Temple and Schur bounds for Fe₅ as a 5-site fragment of the square lattice

All 5 sites are Fe³⁺ (s = 5/2). H = Σ J Sᵢ·Sⱼ over 5 bonds (model values, cm⁻¹):
J = 80 on 2–3
J = 60 on 1–2, 1–4, 4–5
J = 40 on 2–5
Bound E(S), the lowest energy of total spin S, and find the ground state's spin.

Bounds are rounded outwards (lower ones down, upper ones up), and the squared elements w and the terms of Schur's sum are rounded up. Errors and differences come from the printed numbers.

With S(…) summing spins, H is H₀ = 60 S(1,5)·S₄ + 40 S(1,3,4,5)·S₂ plus V = 20 S₁·S₂ + 40 S₂·S₃ − 40 S₂·S₄. If S(1,5), S(1,4,5) and S(1,3,4,5) have spins a, b and c, H₀ has Kambe's levels ε = −30 a(a+1) + 30 b(b+1) − 20 c(c+1) + 20 S(S+1) − 437.5. Piece by piece,
  20 S₂·S(1,3) ≥ −20×(5/2)×(5 + 1) = −300
  20 S₂·S₃ ≥ −20×(5/2)×(5/2 + 1) = −175
  −40 S₂·S₄ ≥ −40×(5/2)×(5/2) = −250
Pairs in several pieces get their full J: 2×20 = 40 on 2–3. So V ≥ −300 − 175 − 250 = −725.

By Weyl, a sector's nth level is at least its nth ε − 725; ρ is this bound for n = 2. Its first Kambe state has ⟨H⟩ = η ≥ E, where each bond of V adds J × projection factors × the dot product of the groups it joins. V's squared elements w to other states follow from 6j symbols, and only nonzero ones are listed. Temple gives E ≥ η − Σw/(ρ − η) if η < ρ. The Schur complement gives E ≥ L if L < ρ and Σ w/(ε − 725 − L) ≤ η − L.

S = 5/2, 111 multiplets: (a, b, c) = (5, 5/2, 5) at ε = −1500, (5, 5/2, 4) at −1300, (5, 7/2, 5) at −1290, (4, 5/2, 5) at −1200, …
  η = −1500 + 20×(3/7)×(−15) + 40×(1/2)×(−15) − 40×(−5/14)×(−15) = −15000/7, between −2142.86 and −2142.85, and ρ = −2025.
  To (5, 5/2, 4) at −1300: w = (6×20 − 7×40 + 5×40)²×275/7056 < 62.36
  To (5, 7/2, 5) at −1290: w = (20 + 2×40)²×675/784 < 8610
  To (4, 5/2, 5) at −1200: w = 20²×275/196 < 561.3
  To (4, 3/2, 4) at −1150: w = 20²×3025/1944 < 622.5
  To (5, 7/2, 4) at −1090: w = (20 + 2×40)²×25/2352 < 106.3
  To (4, 5/2, 4) at −1000: w = 20²×3025/63504 < 19.06
  To (4, 7/2, 5) at −990: w = 20²×25/2352 < 4.252
  To (4, 7/2, 4) at −790: w = 20²×25/190512 < 0.0525
  Temple: E ≥ −2142.86 − 9985.8245/117.85 ≥ −2227.6, worse than Weyl's −2225.
  Schur: L = −2195.4 works, as 62.36/170.4 + 8610/180.4 + 561.3/270.4 + 622.5/320.4 + 106.3/380.4 + 19.06/470.4 + 4.252/480.4 + 0.0525/680.4 ≤ 0.37 + 47.73 + 2.08 + 1.95 + 0.28 + 0.05 + 0.01 + 0.01 = 52.48 ≤ 52.54.

S = 3/2, 84 multiplets: (a, b, c) = (5, 5/2, 4) at ε = −1400, (4, 3/2, 4) at −1250, (5, 5/2, 3) at −1240, (5, 7/2, 4) at −1190, …
  η = −1400 + 20×(3/7)×(−25/2) + 40×(1/2)×(−25/2) − 40×(−5/14)×(−25/2) = −13550/7, between −1935.715 and −1935.714, and ρ = −1975.
  To (4, 3/2, 4) at −1250: w = 20²×6875/3456 < 795.72
  To (5, 5/2, 3) at −1240: w = (6×20 − 7×40 + 5×40)²×75/1372 < 87.464
  To (5, 7/2, 4) at −1190: w = (20 + 2×40)²×20625/12544 < 16443
  To (4, 5/2, 4) at −1100: w = 20²×6875/7056 < 389.74
  To (4, 3/2, 3) at −1090: w = 20²×825/896 < 368.31
  To (5, 7/2, 3) at −1030: w = (20 + 2×40)²×2025/87808 < 230.62
  To (4, 5/2, 3) at −940: w = 20²×275/4116 < 26.725
  To (4, 7/2, 4) at −890: w = 20²×6875/338688 < 8.1196
  To (4, 7/2, 3) at −730: w = 20²×25/87808 < 0.11389
  Temple fails, as η ≥ ρ.
  Schur: L = −2061.8 works, as 795.72/86.8 + 87.464/96.8 + 16443/146.8 + 389.74/236.8 + 368.31/246.8 + 230.62/306.8 + 26.725/396.8 + 8.1196/446.8 + 0.11389/606.8 ≤ 9.168 + 0.904 + 112.01 + 1.646 + 1.493 + 0.752 + 0.068 + 0.019 + 0.001 = 126.061 ≤ 126.085.

S = 7/2, 120 multiplets: (a, b, c) = (5, 7/2, 6) at ε = −1390, (5, 5/2, 5) at −1360, (5, 5/2, 4) at −1160, (5, 7/2, 5) at −1150, …
  η = −1390 + 20×(37/108)×(−35/2) + 40×(5/12)×(−35/2) − 40×(−11/108)×(−35/2), between −1872.88 and −1872.87, and ρ = −2085.
  To (5, 5/2, 5) at −1360: w = (20 + 2×40)²×975/704 < 13850
  To (5, 7/2, 5) at −1150: w = (37×20 − 63×40 + 11×40)²×325/513216 < 1138
  To (5, 9/2, 6) at −1120: w = (20 + 2×40)²×15925/23328 < 6827
  To (4, 7/2, 6) at −1090: w = 20²×1225/729 < 672.2
  To (4, 5/2, 5) at −1060: w = 20²×325/192 < 677.1
  To (5, 9/2, 5) at −880: w = (20 + 2×40)²×3185/513216 < 62.06
  To (4, 7/2, 5) at −850: w = 20²×325/8019 < 16.22
  To (4, 9/2, 6) at −820: w = 20²×175/23328 < 3.001
  To (4, 9/2, 5) at −580: w = 20²×35/513216 < 0.02728
  Temple fails, as η ≥ ρ.
  Schur: L = −2143 works, as 13850/58 + 1138/268 + 6827/298 + 672.2/328 + 677.1/358 + 62.06/538 + 16.22/568 + 3.001/598 + 0.02728/838 ≤ 238.8 + 4.25 + 22.91 + 2.05 + 1.9 + 0.12 + 0.03 + 0.01 + 0.01 = 270.08 ≤ 270.12. Weyl's −2115 is better.

S = 1/2, 45 multiplets: (a, b, c) = (5, 5/2, 3) at ε = −1300, (5, 5/2, 2) at −1180, (4, 3/2, 3) at −1150, (5, 7/2, 3) at −1090, …
  η = −1300 + 20×(3/7)×(−10) + 40×(1/2)×(−10) − 40×(−5/14)×(−10) = −12100/7, between −1728.58 and −1728.57, and ρ = −1905.
  To (5, 5/2, 2) at −1180: w = (6×20 − 7×40 + 5×40)²×27/784 < 55.11
  To (4, 3/2, 3) at −1150: w = 20²×275/72 < 1528
  To (5, 7/2, 3) at −1090: w = (20 + 2×40)²×1875/784 < 23916
  To (4, 3/2, 2) at −1030: w = 20²×11/36 < 122.3
  To (4, 5/2, 3) at −1000: w = 20²×275/441 < 249.5
  To (5, 7/2, 2) at −970: w = (20 + 2×40)²×15/784 < 191.4
  To (4, 5/2, 2) at −880: w = 20²×33/784 < 16.84
  To (4, 7/2, 3) at −790: w = 20²×625/21168 < 11.82
  To (4, 7/2, 2) at −670: w = 20²×5/21168 < 0.09449
  Temple fails, as η ≥ ρ.
  Schur: L = −1942.7 works, as 55.11/37.7 + 1528/67.7 + 23916/127.7 + 122.3/187.7 + 249.5/217.7 + 191.4/247.7 + 16.84/337.7 + 11.82/427.7 + 0.09449/547.7 ≤ 1.47 + 22.58 + 187.29 + 0.66 + 1.15 + 0.78 + 0.05 + 0.03 + 0.01 = 214.02 ≤ 214.12.

Diagonalization certifies −2163.997 ≤ E(5/2) ≤ −2163.996. Errors from that upper end, relative to η − E ≈ −2142.85 + 2163.996 = 21.146, with Schur and Ritz keeping the lowest Kambe states exactly:
  Weyl: ≥ −2225 (288%)
  Temple: ≥ −2227.6 (301%)
  1 state: ≥ −2195.4 (149%), ≤ −2142.85 (100%)
  2 states: ≥ −2198.8 (165%), ≤ −2143.0 (99.3%)
  3 states: ≥ −2166.9 (14%), ≤ −2161.6 (11%)
  5 states: ≥ −2165.1 (5.2%), ≤ −2163.15 (4.0%)
  9 states: ≥ −2164.31 (1.5%), ≤ −2163.74 (1.2%)
  16 states: ≥ −2164.015 (0.090%), ≤ −2163.977 (0.090%)
Schur's bound holds at every size, but need not rise with it.
Second-order perturbation theory, −2142.85 − 62.36/200 − 8610/210 − 561.3/300 − 622.5/350 − 106.3/410 − 19.06/500 − 4.252/510 − 0.0525/710 ≈ −2188.1, is too low by 114% of η − E.

For other spins Weyl gives E(9/2) ≥ −1945 from (5, 9/2, 7), E(11/2) ≥ −1725 from (5, 9/2, 7), E(13/2) ≥ −1465 from (5, 9/2, 7), and no less for the rest. So S = 5/2 is lowest, by between −2115 + 2163.996 = 48.996 and −1935.714 + 2163.997 = 228.283 cm⁻¹.